Hydrogen at the focus of a hard spheroid

Let r₁ and r₂ be the distances from z = −1 and z = 1 on the axis. An electron is kept to r₁ + r₂ < 10, with ψ = 0 on the boundary and H = −½∇² − 1/r₂, in atomic units. Enclose E, the lowest level with L_z = 0, in the 3D continuum.

Bounds are rounded outwards (lower ones down, upper ones up), as are the least and greatest ratios before they are added. Gaps come from the printed numbers.

Removing the wall gives E ≥ −1/2. The ball of radius 4 about the nucleus fits inside, so a local-energy bound in it gives E ≤ −0.4832. The ball of radius 6 contains the cavity, so a local-energy bound in it gives E ≥ −0.4993.

With ξ, η = (r₁ ± r₂)/2 and ψ = f(ξ)g(η), 2r₁r₂(H − ε)ψ/ψ = α(ξ) + β(η), where
  αf = (1 − ξ²)f″ − 2ξf′ − (2εξ² + 2ξ)f,
  βg = (η² − 1)g″ + 2ηg′ + (2εη² − 2η)g.
For positive f and g that vanish at the wall, min α + min β ≥ 0 proves E ≥ ε, and max α + max β ≤ 0 proves E ≤ ε, since (H − ε)ψ/ψ then has one sign (Barta). Put ξ = 1 + 4t in f and η = 1 − 2t in g, with derivatives in t from now on. When a quotient's numerator and denominator are expanded in t^j(1 − t)^(n − j), it is a weighted mean of the ratios of their coefficients.

At ε = −0.7:
  αf = −(½t + t²)f″ − (0.5 + 2t)f′ − (0.6 − 3.2t − 22.4t²)f, and a finite α needs f″(1) = −(5/3)f′(1),
  f = (1 − t)(94 − 334t + 578t² − 591t³ + 369t⁴ − 130t⁵ + 20t⁶) = 94 − 428t + 912t² − 1169t³ + 960t⁴ − 499t⁵ + 150t⁶ − 20t⁷,
  α = (157.6 − 252.8t − 275.5t² + 105.1t³ + 3254.6t⁴ − 7289.6t⁵ + 6717.6t⁶ − 2848t⁷ + 448t⁸)/(94 − 334t + 578t² − 591t³ + 369t⁴ − 130t⁵ + 20t⁶),
  with ratios 157.6/94 ≈ 1.677, 1008/418 ≈ 2.411, 2367.7/872 ≈ 2.715, 1968.9/1127 ≈ 1.747, 1831.6/974 ≈ 1.880, 1247.4/570 ≈ 2.188, 398.9/222 ≈ 1.797, 100.5/53 ≈ 1.896, 17/6 ≈ 2.833.
  βg = −(t − t²)g″ − (1 − 2t)g′ − (3.4 − 9.6t + 5.6t²)g,
  g = 7 − 13t + 10t² − 3t³,
  β = (−10.8 + 45.4t − 111t² + 143t³ − 84.8t⁴ + 16.8t⁵)/(7 − 13t + 10t² − 3t³),
  with ratios −10.8/7 ≈ −1.543, −8.6/22 ≈ −0.391, −37.4/28 ≈ −1.336, −25.6/19 ≈ −1.347, −4.2/7 ≈ −0.600, −1.4/1 ≈ −1.400.
Since 1.67 − 1.55 > 0, E ≥ −0.7.

At ε = −0.3:
  αf = −(½t + t²)f″ − (0.5 + 2t)f′ − (1.4 + 3.2t − 9.6t²)f,
  f = (1 − t)(25 − 42t + 35t² − 15t³ + 3t⁴) = 25 − 67t + 77t² − 50t³ + 18t⁴ − 3t⁵,
  α = (−1.5 − 7.7t + 101.9t² − 261.7t³ + 289.8t⁴ − 153.6t⁵ + 28.8t⁶)/(25 − 42t + 35t² − 15t³ + 3t⁴),
  with ratios −1.5/25 ≈ −0.060, −16.7/108 ≈ −0.155, 40.9/200 ≈ 0.205, 38.9/205 ≈ 0.190, 16.6/123 ≈ 0.135, 1/41 ≈ 0.024, −4/6 ≈ −0.667.
  βg = −(t − t²)g″ − (1 − 2t)g′ − (2.6 − 6.4t + 2.4t²)g,
  g = 6 − 9t + 5t² − t³,
  β = (−6.6 + 23.8t − 46t² + 44.2t³ − 18.4t⁴ + 2.4t⁵)/(6 − 9t + 5t² − t³),
  with ratios −6.6/6 ≈ −1.100, −9.2/21 ≈ −0.438, −16.8/29 ≈ −0.579, −17/20 ≈ −0.850, −5.8/7 ≈ −0.829, −0.6/1 ≈ −0.600.
Since 0.21 − 0.43 < 0, E ≤ −0.3.

Polynomials fitted to flatten α and β do better, and are checked exactly. Numerical solutions guide the fits and each ε. The ranges are taken at ε ≈ E, and gaps are relative to the free level's binding 1/2. Degrees 2, 3 and 4 gave no enclosure.
degree | range of α | range of β | lower | upper | relative gap | seconds
6 | 0.14 | 3.4e-4 | −0.525 | −0.477 | 0.096 | 0.2
8 | 0.0039 | 1.9e-6 | −0.4944 | −0.4933 | 0.0022 | 0.1
11 | 5.6e-6 | 3.1e-10 | −0.4937488 | −0.4937472 | 3.2e-6 | 0.2
15 | 2.5e-10 | 2.0e-15 | −0.493747952231 | −0.493747952164 | 1.3e-10 | 0.2
α and β approach the separation constants 0.9942 and −0.9942 (uncertified).

Varying the wall's ξ:
wall's ξ | lower | upper
3.8 | −0.46006 | −0.46005
5 | −0.49375 | −0.49374
6.6 | −0.49953 | −0.49952
8.2 | −0.49998 | −0.49996